Ising model on the oblique lattice, with J₁, J₂, J₃, J₄, J₅′ and J₆

The infinite oblique lattice consists of the integer points (x, y), with metric R² = 3x² + 2xy + 4y². Each site has a spin σ = ±1, and H = Σ J σᵢσⱼ, counting each pair once, with couplings labelled by symmetry class.

class | R² | example | pairs per site
1 | 3 | (0,0) to (1,0) | 1
2 | 4 | (0,0) to (0,1) | 1
3 | 5 | (1,0) to (0,1) | 1
4 | 9 | (0,0) to (1,1) | 1
5′ | 12 | (0,0) to (2,0), a site at its midpoint | 1
6 | 15 | (1,0) to (0,2) | 1

Bound the ground-state energy per site, E₀, for (J₁, J₂, J₃, J₄, J₅′, J₆) = (−5, 4, −3, 1, 1, 2), (4, −1, 1, −3, 3, 3), (3, 1, −1, 1, 2, 1), (4, 3, 1, −1, 2, −2) and (4, 2, 2, −2, 2, 1).

With spatial averages C = ⟨σᵢσⱼ⟩, the energy per site is E = J₁C₁ + J₂C₂ + J₃C₃ + J₄C₄ + J₅′C₅′ + J₆C₆. An inequality that holds in every state of a small cluster can be averaged over all the cluster's symmetry images. That makes it a linear constraint on these moments in any configuration, periodic or not. Below, a, b, c, … are the values on a cluster's sites, in order, and brackets give the classes of their pairs. Each step adds a constraint that the last optimum violates, and minimizes E again. The steps were picked from a wider search, with the final certificate known.

For (−5, 4, −3, 1, 1, 2), E = −5C₁ + 4C₂ − 3C₃ + C₄ + C₅′ + 2C₆. Term by term, E ≥ −16 at the moments (C₁, C₂, C₃, C₄, C₅′, C₆) = (1, −1, 1, −1, −1, −1).
On the triangle a (0,0), b (1,0), c (0,1) [ab in class 1; ac in 2; bc in 3], ⟨(a−b+c)²⟩ = 3 − 2C₁ + 2C₂ − 2C₃ ≥ 1, as the sum is odd, so L₁ = 1 − C₁ + C₂ − C₃ ≥ 0. It was −2 at the last optimum; now linear programming gives E ≥ −10 at (1, −1, −1, −1, −1, −1).
On the straight row a (0,0), b (1,0), c (2,0) [ab, bc in 1; ac in 5′], (a−b+c)² ≥ 1 gives L₂ = 1 − 2C₁ + C₅′ ≥ 0. It was −2; now E ≥ −8 at (1, −1, −1, −1, 1, −1).
On (1,0), (0,1), (0,2) [bc in 2; ab in 3; ac in 6], (a+b+c)² ≥ 1 gives L₃ = 1 + C₂ + C₃ + C₆ ≥ 0. It was −2; now E ≥ −15/2 at (0, −1/2, 1/2, −1, −1, −1).
On (0,0), (2,0), (1,1) [bc in 3; ac in 4; ab in 5′], (a+b+c)² ≥ 1 gives L₄ = 1 + C₃ + C₄ + C₅′ ≥ 0. It was −1/2; now E ≥ −22/3 at (1/3, −1/3, 1/3, −1, −1/3, −1).
The certificate is E + 22/3 = (11/3)L₁ + (2/3)L₂ + (1/3)L₃ + (1/3)L₄ + (2/3)(1 + C₄) + (5/3)(1 + C₆), in which no term is negative. From above, a search of periodic cells suggests σ = −1 only where x + 2y ≡ 0, 1, 2 mod 6 (6-site cell). Per cell 2 of 6, 4 of 6, 2 of 6, 6 of 6, 4 of 6 and 6 of 6 pairs are antiparallel, which matches the optimum, so E₀ = −22/3.
Relative to the ordering energy (a uniformly random configuration’s energy minus this one’s), 22/3, the gap went 118%, 36%, 9.1%, 2.3%, 0, and dropping one constraint reopens it to 91% (L₁), 9.1% (L₂), 9.1% (L₃) or 2.3% (L₄). For general couplings the multipliers are (J₁ + 2J₂ − 2J₃ + 2J₅′)/3 on L₁, (J₃ − 2J₁ − J₂ − J₅′)/3 on L₂, (J₂ + 2J₃ − J₁ − 2J₅′)/3 on L₃, (2J₁ + J₂ − J₃ + 4J₅′)/3 on L₄, (J₃ + 3J₄ − 2J₁ − J₂ − 4J₅′)/3 on (1 + C₄) and (J₁ − J₂ − 2J₃ + 2J₅′ + 3J₆)/3 on (1 + C₆). Varying J₃ alone, the proof holds for −7/2 ≤ J₃ ≤ −2.

For (4, −1, 1, −3, 3, 3), E = 4C₁ − C₂ + C₃ − 3C₄ + 3C₅′ + 3C₆. With L₁ to L₄, E ≥ −15 at (−1, 1, −1, 1, −1, −1).
On the sites of L₂, (a+b+c)² ≥ 1 gives L₅ = 1 + 2C₁ + C₅′ ≥ 0. It was −2; now E ≥ −11 at (0, 1, −1, 1, −1, −1).
On (0,0), (1,0), (1,1) [ab in 1; bc in 2; ac in 4], (a+b−c)² ≥ 1 gives L₆ = 1 + C₁ − C₂ − C₄ ≥ 0. It was −1; now E ≥ −9 at (0, 0, 0, 1, −1, −1).
On the sites of L₄, (a+b−c)² ≥ 1 gives L₇ = 1 − C₃ − C₄ + C₅′ ≥ 0. It was −1; now E ≥ −17/2 at (0, 1/2, −1/2, 1/2, −1, −1).
The certificate is E + 17/2 = (3/2)L₃ + (3/4)L₅ + (5/2)L₆ + (1/2)L₇ + (7/4)(1 + C₅′) + (3/2)(1 + C₆). Take σ = −1 only where 2x − y ≡ 0, 1, 2, 3 mod 8 (8-site cell). Per cell 4 of 8, 2 of 8, 6 of 8, 2 of 8, 8 of 8 and 8 of 8 pairs are antiparallel, which matches the optimum, so E₀ = −17/2.
Relative to the ordering energy, 17/2, the gap went 76%, 29%, 5.9%, 0, and dropping one constraint reopens it to 18% (L₃), 18% (L₅), 29% (L₆) or 5.9% (L₇). As C₄ = 1/2 − (1/2)L₃ + (1/4)L₅ − (1/2)L₆ − (1/2)L₇ + (1/4)(1 + C₅′) + (1/2)(1 + C₆), any configuration within ε of E₀ has 1/2 − ε ≤ C₄ ≤ 1/2 + (1/3)ε.

For (3, 1, −1, 1, 2, 1), E = 3C₁ + C₂ − C₃ + C₄ + 2C₅′ + C₆. With L₁ to L₇, E ≥ −5 at (−1, −1, 1, −1, 1, −1).
On the sites of L₆, (a+b+c)² ≥ 1 gives L₈ = 1 + C₁ + C₂ + C₄ ≥ 0. It was −2, but (0, 0, 1, −1, −1, −1) still reaches −5.
On the sites of L₃, (a−b+c)² ≥ 1 gives L₉ = 1 − C₂ − C₃ + C₆ ≥ 0. It was −1; now E ≥ −9/2 at (0, −1/2, 1/2, −1/2, −1, −1).
The certificate is E + 9/2 = (1/2)L₁ + (5/4)L₅ + L₈ + (1/2)L₉ + (3/4)(1 + C₅′) + (1/2)(1 + C₆). Take σ = −1 only where 2x − y ≡ 0, 1, 3, 6 mod 8 (8-site cell). Per cell 4 of 8, 6 of 8, 2 of 8, 6 of 8, 8 of 8 and 8 of 8 pairs are antiparallel, which matches the optimum, so E₀ = −9/2.
Relative to the ordering energy, 9/2, the gap went 11%, 11%, 0, and dropping one constraint reopens it to 33% (L₅), 11% (L₈) or 11% (L₉). Dropping just L₁ costs nothing. The simpler choice of σ = −1 only where x + y ≡ 0, 1 mod 4 (4-site cell) has moments (0, 0, 1, −1, −1, 0), so the certificate's nonzero term is 1 + C₆ = 1, and it lies (1/2)·1 = 1/2 above the lower bound.

For (4, 3, 1, −1, 2, −2), E = 4C₁ + 3C₂ + C₃ − C₄ + 2C₅′ − 2C₆. With L₁ to L₉, E ≥ −9 at (−1, −1, −1, 1, 1, 1).
On the sites of L₁, (a+b+c)² ≥ 1 gives L₁₀ = 1 + C₁ + C₂ + C₃ ≥ 0. It was −2; now E ≥ −7 at (−1, −1, 1, 1, 1, 1).
On the sites of L₃, (b+c−a)² ≥ 1 gives L₁₁ = 1 + C₂ − C₃ − C₆ ≥ 0. It was −2; now E ≥ −13/2 at (0, −1/2, −1/2, 1/2, −1, 1).
The certificate is E + 13/2 = (3/4)L₅ + L₇ + (5/2)L₁₀ + (1/2)L₁₁ + (1/4)(1 + C₅′) + (3/2)(1 − C₆). Take σ = −1 only where 2x + y ≡ 0, 1, 3, 6 mod 8 (8-site cell). Per cell 4 of 8, 6 of 8, 6 of 8, 2 of 8, 8 of 8 and 0 of 8 pairs are antiparallel, which matches the optimum, so E₀ = −13/2.
Relative to the ordering energy, 13/2, the gap went 38%, 7.7%, 0, and dropping one constraint reopens it to 23% (L₅), 7.7% (L₇), 38% (L₁₀) or 7.7% (L₁₁). For general couplings the multipliers are (2J₁ − J₂ − J₃ + J₄)/4 on L₅, −J₄ on L₇, (J₂ + J₃ − J₄)/2 on L₁₀, (J₂ − J₃ + J₄)/2 on L₁₁, (J₂ + J₃ + 3J₄ + 4J₅′ − 2J₁)/4 on (1 + C₅′) and (J₃ − J₂ − J₄ − 2J₆)/2 on (1 − C₆). Varying J₂ alone, the proof holds for 2 ≤ J₂ ≤ 6. Below 2 the structure is beaten by σ = −1 only where x − y ≡ 0 mod 3 (3-site cell), with moments (−1/3, −1/3, −1/3, 1, −1/3, 1). Above 6 it is beaten by σ = −1 only where x + 2y ≡ 0, 1 mod 4 (4-site cell), with moments (0, −1, 0, 0, −1, 0).

For (4, 2, 2, −2, 2, 1), E = 4C₁ + 2C₂ + 2C₃ − 2C₄ + 2C₅′ + C₆. With L₁ to L₁₁, E ≥ −6 at (0, 0, −1, 1, −1, 0).
The certificate is E + 6 = L₃ + (3/2)L₅ + L₁₀ + 2(1 − C₄) + (1/2)(1 + C₅′). Take σ = −1 only where x − y ≡ 0, 1 mod 4 (4-site cell). Per cell 2 of 4, 2 of 4, 4 of 4, 0 of 4, 4 of 4 and 2 of 4 pairs are antiparallel, which matches the optimum, so E₀ = −6.
Relative to the ordering energy, 6, dropping one constraint reopens the gap to 17% (L₃), 17% (L₅) or 17% (L₁₀). The simpler choice of σ = −1 only where x + y ≡ 0 mod 2 (2-site cell) has moments (−1, −1, 1, 1, 1, −1), so the certificate's nonzero term is 1 + C₅′ = 2, and it lies (1/2)·2 = 1 above the lower bound.

The searches whose results were kept took 0.4 s.